Concavity in a coupling for two bosons and an impurity on the complete graph of five sites

The bonds ⟨ij⟩ are 1–2, 1–3, 1–4, 1–5, 2–3, 2–4, 2–5, 3–4, 3–5, 4–5. Two bosons hop with amplitude −t and an impurity with −t′. Two bosons on one site have energy U, and each boson on the impurity's site adds V. Bound the lowest eigenvalue E(V) over the whole range given, and at its midpoint the ground-state mean O of dH/dV, which is the number of bosons on the impurity's site.
  (a) t = 1; t′ = 4; U = 4; −2 ≤ V ≤ 0
  (b) t = 1; t′ = 1; U = −2; −3 ≤ V ≤ 1
  (c) t = 3; t′ = 1; U = −2; 0 ≤ V ≤ 6
  (d) t = 1; t′ = 4; U = −4; −6 ≤ V ≤ −2

Bounds are rounded outwards (lower ones down, upper ones up). Percentages come from the rounded numbers as printed.

(a) Let ψ depend on the particles' sites, in the order named. No off-diagonal element is positive, so by Perron–Frobenius some ground state is nonnegative and has every symmetry. Up to the site permutations (1 2 3 4 5) and (1 2), and exchanging the bosons, the amplitudes (with their weights) are ψ₁ on [1,1,1] (5), ψ₂ on [1,1,2] (20), ψ₃ on [1,2,1] (40), ψ₄ on [1,2,3] (60). The weight w counts the configurations that share an amplitude. H is symmetric for the squared norm Σ wψ², and ⟨H⟩ = Σ wψ(Hψ)/Σ wψ². On the amplitudes, H acts as
  (Hψ)₁ = (4 + 2V)ψ₁ − 16ψ₂ − 8ψ₃
  (Hψ)₂ = −4ψ₁ − 8ψ₂ − 2ψ₃ − 6ψ₄
  (Hψ)₃ = −ψ₁ − ψ₂ + (−7 + V)ψ₃ − 15ψ₄
  (Hψ)₄ = −2ψ₂ − 10ψ₃ − 12ψ₄

For any positive ψ, the lowest level is a weighted average of the entry-by-entry ratios Hψ/ψ, as the overlap of ψ with that nonnegative ground state shows. So the least ratio is a lower bound (Barta). Barta's bound at the two ends:
  at V = −2, ψ = (20, 17, 26, 24) gives Hψ = (−480, −412, −631, −582) and E ≥ −631/26 ≥ −24.27
  at V = 0, ψ = (40, 40, 57, 57) gives Hψ = (−936, −936, −1334, −1334) and E ≥ −1334/57 ≥ −23.41
A minimum of linear functions is concave, so in between E lies above the chord through these bounds: E ≥ −23.41 + 0.43V.

The trial state (11, 10, 15, 14) gives
  E ≤ [−12980 − 47600 − 201600 − 283920 + (1210 + 9000)V]/(605 + 2000 + 9000 + 11760) = (−546100 + 10210V)/23365,
so −23.840 ≤ E(−1) ≤ −23.8. The midpoint's ground state is a trial state at both ends, so E(midpoint ± s) ≤ E(midpoint) ± sO. Thus (−23.41 + 23.8) ≤ O ≤ (−23.8 + 24.27), or 0.390 ≤ O ≤ 0.470. Numerically (uncertified) E(−1) ≈ −23.814 and O ≈ 0.423, so the range is 19% of |O|.

(b) Now
  (Hψ)₁ = (−2 + 2V)ψ₁ − 4ψ₂ − 8ψ₃
  (Hψ)₂ = −ψ₁ − 5ψ₂ − 2ψ₃ − 6ψ₄
  (Hψ)₃ = −ψ₁ − ψ₂ + (−4 + V)ψ₃ − 6ψ₄
  (Hψ)₄ = −2ψ₂ − 4ψ₃ − 6ψ₄

Barta's bound at the two ends:
  at V = −3, ψ = (40, 19, 21, 15) gives Hψ = (−564, −267, −296, −212) and E ≥ −212/15 ≥ −14.14
  at V = 1, ψ = (34, 41, 30, 33) gives Hψ = (−404, −497, −363, −400) and E ≥ −497/41 ≥ −12.13
The chord gives E ≥ −12.6325 + 0.5025V.

The trial state (14, 11, 10, 9) gives
  E ≤ [−10640 − 31460 − 47600 − 62640 + (1960 + 4000)V]/(980 + 2420 + 4000 + 4860) = (−152340 + 5960V)/12260,
so −13.135 ≤ E(−1) ≤ −12.91. The ends then give (−12.13 + 12.91)/2 ≤ O ≤ (−12.91 + 14.14)/2, or 0.390 ≤ O ≤ 0.615. Numerically E(−1) ≈ −12.912 and O ≈ 0.483, so the range is 47% of |O|.

(c) Now
  (Hψ)₁ = (−2 + 2V)ψ₁ − 4ψ₂ − 24ψ₃
  (Hψ)₂ = −ψ₁ − 5ψ₂ − 6ψ₃ − 18ψ₄
  (Hψ)₃ = −3ψ₁ − 3ψ₂ + (−10 + V)ψ₃ − 12ψ₄
  (Hψ)₄ = −6ψ₂ − 8ψ₃ − 14ψ₄

Barta's bound at the two ends:
  at V = 0, ψ = (15, 15, 14, 14) gives Hψ = (−426, −426, −398, −398) and E ≥ −199/7 ≥ −28.43
  at V = 6, ψ = (31, 54, 38, 50) gives Hψ = (−818, −1429, −1007, −1328) and E ≥ −26.56
The chord gives E ≥ −28.43 + 0.311V, with its left end kept and its slope rounded down.

The trial state (11, 15, 12, 14) gives
  E ≤ [−20350 − 123000 − 175680 − 320880 + (1210 + 5760)V]/(605 + 4500 + 5760 + 11760) = (−639910 + 6970V)/22625,
so −27.497 ≤ E(3) ≤ −27.35. The ends then give (−26.56 + 27.35)/3 ≤ O ≤ (−27.35 + 28.43)/3, or 0.263 ≤ O ≤ 0.360. Numerically E(3) ≈ −27.360 and O ≈ 0.313, so the range is 31% of |O|.

(d) Now
  (Hψ)₁ = (−4 + 2V)ψ₁ − 16ψ₂ − 8ψ₃
  (Hψ)₂ = −4ψ₁ − 16ψ₂ − 2ψ₃ − 6ψ₄
  (Hψ)₃ = −ψ₁ − ψ₂ + (−7 + V)ψ₃ − 15ψ₄
  (Hψ)₄ = −2ψ₂ − 10ψ₃ − 12ψ₄

Barta's bound at the two ends:
  at V = −6, ψ = (52, 29, 22, 17) gives Hψ = (−1472, −818, −622, −482) and E ≥ −482/17 ≥ −28.36
  at V = −2, ψ = (43, 36, 25, 23) gives Hψ = (−1120, −936, −649, −598) and E ≥ −1120/43 ≥ −26.05
The chord gives E ≥ −24.895 + 0.5775V.

The trial state (12, 8, 6, 5) gives
  E ≤ [−13440 − 34880 − 32880 − 40800 + (1440 + 1440)V]/(720 + 1280 + 1440 + 1500) = (−122000 + 2880V)/4940,
so −27.205 ≤ E(−4) ≤ −27.02. The ends then give (−26.05 + 27.02)/2 ≤ O ≤ (−27.02 + 28.36)/2, or 0.485 ≤ O ≤ 0.670. Numerically E(−4) ≈ −27.031 and O ≈ 0.568, so the range is 33% of |O|.